A lower bound worked in full for H₂CSeH with its H1–C–Se–H3 dihedral at 90°, (3e, 3o)

The model geometry is planar Cs, with these bond lengths in Å: C–Se 1.85; C–H1 1.08; C–H2 1.08; Se–H3 1.47. Angles: H1–C–Se 122°, H2–C–Se 117°, H3–Se–C 96°. Dihedral: H1–C–Se–H3 0°. From there the two halves turn rigidly about C–Se, until the dihedral H1–C–Se–H3 is 90°. H is the Coulomb Hamiltonian of 3 electrons in the 3 natural orbitals of a doublet CASSCF/cc-pVDZ solution, with 20 inner orbitals kept full.

Orbitals (main atomic weights):
1: σ(C–Se); Se 4p 49%, C 2p 34%
2: C 2p
3: σ*(C–Se); Se 4p 44%, C 2p 27%

With E_pq = Σ_σ a†_pσ a_qσ, and leaving out the constant energy of the nuclei and inner orbitals, H = Σ h_pq E_pq + ½ Σ (pq|rs)(E_pq E_rs − δ_qr E_ps). The integrals below, rounded to whole millihartrees (mEh), define this finite model, whose lower bounds say nothing about the continuum. Those not related to them by permutation symmetry are zero.
h₁₁ = −1539, h₂₂ = −1202, h₃₃ = −908, h₁₂ = 8, h₁₃ = −201, h₂₃ = −3
(11|11) = 535, (22|22) = 528, (33|33) = 533, (11|22) = 421, (11|33) = 517, (22|33) = 434
(12|12) = 35, (13|13) = 136, (23|23) = 27
(11|12) = −4, (11|13) = 82, (12|13) = −4, (12|22) = −4, (12|23) = 26, (12|33) = −2, (13|22) = 132, (13|23) = 2, (13|33) = 93, (22|23) = 5, (23|33) = 1

Enclose its lowest doublet energy E by a trial state and a certificate short enough to check.

Energy bounds are rounded outwards (lower ones down, upper ones up), and floors on eigenvalues and the certificate's constant are rounded down. Gaps come from the printed energies.

The determinant Φ with occupations |210⟩ has E₀ = 2h₁₁ + h₂₂ + (11|11) + 2(11|22) − (12|12) = −2938. These orthogonal functions have its spin:
E₃₁²Φ/2, with coupling to Φ (13|13) = 136, lies −2h₁₁ + 2h₃₃ − (11|11) + (33|33) − 2(11|22) + 2(22|33) + (12|12) − (23|23) = 1294 above it
E₂₁E₃₂Φ, with squared norm 2 and coupling to Φ −h₁₃ − (11|13) + 2(12|23) − (13|22) = 39
On Φ and these, H − E₀ has the lower triangle [0; 136, 1294; 39, −50, 1229]. The coefficients 1, −0.11, −0.04 give E ≤ −2938 − 15.8562/1.0153 ≤ −2953.61. Full CI, which is numerically exact, gives E ≤ −2954.303, so the correlation energy E₀ − E is 16.303 mEh.

On 3 electrons, H is a sum over pairs of K = (h + h′)/2 + v, where h and h′ act on the pair's two electrons and v is their repulsion. A doublet has on average 1.5 singlet and 1.5 triplet pairs. Each costs at least K's lowest eigenvalue for its spin (the D condition). The normalized pair 11 has 2×(−1539)/2 + 535 = −1004.0, and 12 has (−1539 − 1202)/2 + 421 ± 35. Here are K's blocks, as rounded lower triangles, each with a floor on its eigenvalues that was proved by exact elimination.
Singlet 11, 12, 13, 22, 23, 33: [−1004.0; 0, −914.5; −26.2, −5.5, −570.5; 35.0, 0, 36.8, −674.0; −5.7, 57.5, 4.0, 4.9, −594.0; 136.0, 2.8, −10.6, 27.0, −0.7, −375.0] ≥ −1036.1
Triplet 12, 13, 23: [−984.5; 2.5, −842.5; −5.5, 0, −648.0] ≥ −984.7
So E ≥ −1.5×1036.1 − 1.5×984.7 = −3031.2, a gap of 472% of the correlation energy.

Holes give the Q condition. The full shell has the Fock elements F₁₁ = −1539 + 535 + 2×421 − 35 + 2×517 − 136 = 701, F₂₂ = −1202 + 528 + 2×421 − 35 + 2×434 − 27 = 974, F₃₃ = −908 + 533 + 2×517 − 136 + 2×434 − 27 = 1364, F₁₂ = −6, F₁₃ = 212 and F₂₃ = 7, and the energy tr(h + F) = −610. Its 3 holes have −F for h and the same repulsion, and form 1.5 singlet and 1.5 triplet pairs.
Singlet 11, 12, 13, 22, 23, 33: [−166.0; −1.4, −381.5; −33.9, −7.5, −379.5; 35.0, −1.4, 36.8, −446.0; −5.7, 52.0, 3.0, 2.1, −708.0; 136.0, 2.8, −18.4, 27.0, −3.5, −831.0] ≥ −859.2
Triplet 12, 13, 23: [−451.5; 0.5, −651.5; 0, −1.0, −762.0] ≥ −762.1
So E ≥ −610 − 1.5×859.2 − 1.5×762.1 ≥ −3042.0, a gap of 538%.

Subtracting squares first does better. Let γ_pq = ⟨E_pq⟩ and Γ_pq,rs = Σ_στ ⟨a†_pσ a†_qτ a_sτ a_rσ⟩ = Γ_qp,sr = Γ_rs,pq in a real state, so that ⟨H⟩ = Σ h_pq γ_pq + ½ Σ (pr|qs) Γ_pq,rs. ‖B‖² is ⟨B†B⟩ summed over any spin components, P†_pq = a†_p↑a†_q↓ + a†_q↑a†_p↓ (one term if p = q), and σ_pq = a†_p σ a_q with Pauli's matrices.
s₁ = ‖P†₁₂ + 0.1P†₂₃ + 0.02P†₁₃ − 0.02P†₁₁‖² = 2.0212 − 1.0008γ₁₁ − 1.01γ₂₂ − 0.0104γ₃₃ + 0.036γ₁₂ − 0.1992γ₁₃ − 0.04γ₂₃ + 0.0002Γ₁₁,₁₁ + Γ₁₂,₁₂ + Γ₁₂,₂₁ + 0.0004Γ₁₃,₁₃ + 0.0004Γ₁₃,₃₁ + 0.01Γ₂₃,₂₃ + 0.01Γ₂₃,₃₂ − 0.04Γ₁₁,₁₂ − 0.0008Γ₁₁,₁₃ − 0.004Γ₁₁,₂₃ + 0.04Γ₁₂,₁₃ + 0.2Γ₁₂,₂₃ + 0.04Γ₁₂,₃₁ + 0.2Γ₁₂,₃₂ + 0.004Γ₁₃,₂₃ + 0.004Γ₁₃,₃₂
s₂ = ‖σ₁₃ − 0.11σ₃₁ − 0.06σ₂₂‖² = 0.0363γ₁₁ + 0.0108γ₂₂ + 3γ₃₃ − 2.0242Γ₁₃,₁₃ − 1.0121Γ₁₃,₃₁ − 0.0108Γ₂₂,₂₂ + 0.66Γ₁₁,₃₃ + 0.2136Γ₁₂,₂₃ + 0.1068Γ₁₂,₃₂
s₃ = ‖P†₁₃ − 0.17P†₁₁ − 0.02P†₁₂‖² = 2.0297 − 1.0293γ₁₁ − 0.0004γ₂₂ − γ₃₃ − 0.0068γ₁₂ + 0.34γ₁₃ + 0.04γ₂₃ + 0.01445Γ₁₁,₁₁ + 0.0004Γ₁₂,₁₂ + 0.0004Γ₁₂,₂₁ + Γ₁₃,₁₃ + Γ₁₃,₃₁ + 0.0068Γ₁₁,₁₂ − 0.34Γ₁₁,₁₃ − 0.04Γ₁₂,₁₃ − 0.04Γ₁₂,₃₁
s₄ = ‖P†₂₂ + 0.99P†₁₁ + 0.11P†₃₃ − 0.06P†₂₃‖² = 1.9994 − 0.9801γ₁₁ − 1.0036γ₂₂ − 0.0157γ₃₃ + 0.1332γ₂₃ + 0.49005Γ₁₁,₁₁ + 0.5Γ₂₂,₂₂ + 0.0036Γ₂₃,₂₃ + 0.0036Γ₂₃,₃₂ + 0.00605Γ₃₃,₃₃ + 0.99Γ₁₁,₂₂ − 0.1188Γ₁₁,₂₃ + 0.1089Γ₁₁,₃₃ − 0.12Γ₂₂,₂₃ + 0.11Γ₂₂,₃₃ − 0.0132Γ₂₃,₃₃
s₅ = ‖P†₂₂ − 0.99P†₁₁ − 0.11P†₃₃ + 0.06P†₂₃‖² = 1.9994 − 0.9801γ₁₁ − 1.0036γ₂₂ − 0.0157γ₃₃ − 0.1068γ₂₃ + 0.49005Γ₁₁,₁₁ + 0.5Γ₂₂,₂₂ + 0.0036Γ₂₃,₂₃ + 0.0036Γ₂₃,₃₂ + 0.00605Γ₃₃,₃₃ − 0.99Γ₁₁,₂₂ − 0.1188Γ₁₁,₂₃ + 0.1089Γ₁₁,₃₃ + 0.12Γ₂₂,₂₃ − 0.11Γ₂₂,₃₃ − 0.0132Γ₂₃,₃₃

In ⟨H⟩ − 27.9s₁ − 194.7s₂ − 203.4s₃ − 48.3s₄ − 16s₅, these coefficients change:
constant: −2.0212×27.9 − 2.0297×203.4 − 1.9994×48.3 − 1.9994×16 ≥ −597.8
γ₁₁: −1539 + 1.0008×27.9 − 0.0363×194.7 + 1.0293×203.4 + 0.9801×48.3 + 0.9801×16 ≈ −1245.77
γ₂₂: −1202 + 1.01×27.9 − 0.0108×194.7 + 0.0004×203.4 + 1.0036×48.3 + 1.0036×16 ≈ −1111.31
γ₃₃: −908 + 0.0104×27.9 − 3×194.7 + 203.4 + 0.0157×48.3 + 0.0157×16 ≈ −1287.4
γ₁₂: 16 − 0.036×27.9 + 0.0068×203.4 ≈ 16.38
γ₁₃: −402 + 0.1992×27.9 − 0.34×203.4 ≈ −465.6
γ₂₃: −6 + 0.04×27.9 − 0.04×203.4 − 0.1332×48.3 + 0.1068×16 ≈ −17.74
Γ₁₁,₁₁: 267.5 − 0.0002×27.9 − 0.01445×203.4 − 0.49005×48.3 − 0.49005×16 ≈ 233.05
Γ₁₂,₁₂: 421 − 27.9 − 0.0004×203.4 ≈ 393.02
Γ₁₂,₂₁: 35 − 27.9 − 0.0004×203.4 ≈ 7.02
Γ₁₃,₁₃: 517 − 0.0004×27.9 + 2.0242×194.7 − 203.4 ≈ 707.7
Γ₁₃,₃₁: 136 − 0.0004×27.9 + 1.0121×194.7 − 203.4 ≈ 129.64
Γ₂₂,₂₂: 264 + 0.0108×194.7 − 0.5×48.3 − 0.5×16 ≈ 233.95
Γ₂₃,₂₃: 434 − 0.01×27.9 − 0.0036×48.3 − 0.0036×16 ≈ 433.49
Γ₂₃,₃₂: 27 − 0.01×27.9 − 0.0036×48.3 − 0.0036×16 ≈ 26.49
Γ₃₃,₃₃: 266.5 − 0.00605×48.3 − 0.00605×16 ≈ 266.11
Γ₁₁,₁₂: −8 + 0.04×27.9 − 0.0068×203.4 ≈ −8.27
Γ₁₁,₁₃: 164 + 0.0008×27.9 + 0.34×203.4 ≈ 233.18
Γ₁₁,₂₂: 35 − 0.99×48.3 + 0.99×16 ≈ 3.02
Γ₁₁,₂₃: −8 + 0.004×27.9 + 0.1188×48.3 + 0.1188×16 ≈ −0.25
Γ₁₁,₃₃: 136 − 0.66×194.7 − 0.1089×48.3 − 0.1089×16 ≈ 0.5
Γ₁₂,₁₃: −0.04×27.9 + 0.04×203.4 = 7.02
Γ₁₂,₂₃: 52 − 0.2×27.9 − 0.2136×194.7 ≈ 4.83
Γ₁₂,₃₁: −8 − 0.04×27.9 + 0.04×203.4 = −0.98
Γ₁₂,₃₂: 264 − 0.2×27.9 − 0.1068×194.7 ≈ 237.63
Γ₁₃,₂₃: −4 − 0.004×27.9 ≈ −4.11
Γ₁₃,₃₂: 4 − 0.004×27.9 ≈ 3.89
Γ₂₂,₂₃: 10 + 0.12×48.3 − 0.12×16 ≈ 13.88
Γ₂₂,₃₃: 27 − 0.11×48.3 + 0.11×16 ≈ 23.45
Γ₂₃,₃₃: 2 + 0.0132×48.3 + 0.0132×16 ≈ 2.85
Sharing each, unrounded, among its equal moments gives new integrals, and a new K.
Singlet 11, 12, 13, 22, 23, 33: [−779.68; −0.05, −778.50; 0.27, −1.42, −429.24; 3.02, 0.13, 36.77, −643.41; −0.18, 4.83, 3.98, 3.54, −739.38; 0.50, 2.83, −33.09, 23.45, −4.26, −755.18] ≥ −779.76
Triplet 12, 13, 23: [−792.54; −0.44, −688.53; 0.00, 0.09, −792.36] ≥ −792.55
So E ≥ −597.8 − 1.5×779.76 − 1.5×792.55 ≥ −2956.27, a gap of 12%, and with the short trial state −2956.27 ≤ E ≤ −2953.61.

What each square buys, with the weights optimized afresh each time:
square | E ≥ with those up to it | E ≥ with all but it
s₁ | −2977.2 | −2958.1
s₂ | −2971.0 | −2968.3
s₃ | −2964.1 | −2968.3
s₄ | −2956.5 | −2964.1
s₅ | −2956.3 | −2956.5

A semidefinite program over all squares of aa, a†a† and a†a (DQG) certifies −2955.088 (a gap of 4.8%, in 0.05 s). Adding T1 and T2′, the sums of two squares of cubic operators whose three-electron terms cancel, gives −2954.304 (exact but for rounding).